A spin glass with local fields on the square-octagon lattice, repeating every 16 sites

The infinite square-octagon lattice consists of the integer points (x, y) with exactly one coordinate divisible by 3, with metric R² = x² + y². Spins σ = ±1 have H = −Σ J σσ′ − Σ η σ, with bonds on the pairs at R² = 1 and those at 2. The couplings have periods (6,0) and (0,6). A cell's sites are a (1,0), b (2,0), c (4,0), d (5,0), e (0,1), f (3,1), g (0,2), h (3,2), i (1,3), j (2,3), k (4,3), l (5,3), m (0,4), n (3,4), o (0,5), p (3,5). Two letters name a bond, which may cross into the next cell. Unless listed, J = 1 and η = 0.

Sample 1: J = −1 on cd, hk, lm; η = 1 on b, p; η = −2 on f, i; η = 2 on a, k.
Sample 2: J = −1 on mo; η = −1 on c, g; η = −2 on e, f, n; η = 2 on h.
Sample 3: J = −1 on ao, gl, ij; η = −1 on a, b; η = −2 on k, p.
Sample 4: J = −1 on do, ij; η = −1 on e, k; η = 1 on o; η = 2 on i.

Bound each sample's ground-state energy per cell, E₀, over all configurations of the infinite lattice.

Per cell, E = −S + 2W, where S is the sum of the strengths |J| and |η|, and W is that sum over the broken (positive) terms. A loop with a negative product of J, or a path [a…b] with a negative product of J and its two end fields, must break one of these terms. If such loops and paths are weighted so that those through each term add to at most its strength, their total weight is at most W. Those tried here repeat no letter, paths have at most 6 terms, and loops must close in the infinite lattice.

Sample 1 has S = 34. Its shortest candidate has 3 terms ([bf]), and the best weights give W ≥ 1. Breaking bf in every cell would pay for it, but gives giml no break. Allowing up to 4, 5 terms (6, 13 candidates) gives 4, 5.
The certificate puts weight 1 on [bf], hjnk, [fcp], [aegi], [aomi]. So E₀ ≥ −34 + 2·5 = −24.
Setting σ = −1 only on c, f, h, i, j, m breaks bf, cp, gi, jn, mo, so W = 5 and E₀ = −24. The shortest loops and paths proved 20% of W. A ground state can break terms with spare strength only at zero density, and here these are ab, bp, cd, de, do, fh, gl, ij, kl, lm, np, k.

Sample 2 has S = 34. Its shortest candidate has 3 terms ([fh]), and the best weights give W ≥ 1. Breaking fh in every cell would pay for it, but gives [hkn] no break. Allowing up to 4, 5, 6, 8 terms (4, 6, 15, 17 candidates) gives 2, 2, 2, 3.
The certificate puts weight 1 on [fh], [hjn], cdomlknp. So E₀ ≥ −34 + 2·3 = −28.
Setting σ = −1 on the whole cell breaks mo, h (a single letter is a field), so W = 3 and E₀ = −28. The shortest loops and paths proved 33% of W. Strength is spare on ab, ae, ao, bf, bp, cf, de, eg, gi, gl, hk, ij, im, c, e, f, g, n.

Sample 3 has S = 30. Its shortest candidates have 4 terms (aedo, giml), and the best weights give W ≥ 2. Breaking ae, gi in every cell would pay for these, but gives [aomlk] no break. Allowing up to 6, 8, 10 terms (5, 7, 15 candidates) gives 2, 5/2, 3.
The certificate puts weight 1/2 on giml, [aomlk], [aodcp], abfhjige, cdeglkhf, abpnjimode. So E₀ ≥ −30 + 2·3 = −24.
Setting σ = −1 on the whole cell breaks ao, gl, ij, so W = 3 and E₀ = −24. The shortest loops and paths proved 67% of W. Strength is spare on bf, bp, cf, cp, hj, hk, jn, kn, np, b, k, p.

Sample 4 has S = 29. Its shortest candidates have 4 terms ([eao], [egi], aedo), and the best weights give W ≥ 2. Breaking ae, eg in every cell would pay for these, but gives [imlk] no break. Allowing up to 5 terms (6 candidates) gives 3.
The certificate puts weight 1 on aedo, [egi], [imlk]. So E₀ ≥ −29 + 2·3 = −23.
Setting σ = +1 only on i, m, o breaks ao, gi, lm, so W = 3 and E₀ = −23. The shortest loops and paths proved 67% of W. Strength is spare on ab, bf, bp, cd, cf, cp, fh, gl, hj, hk, ij, jn, kn, mo, np, o.

All this took 0.1 s.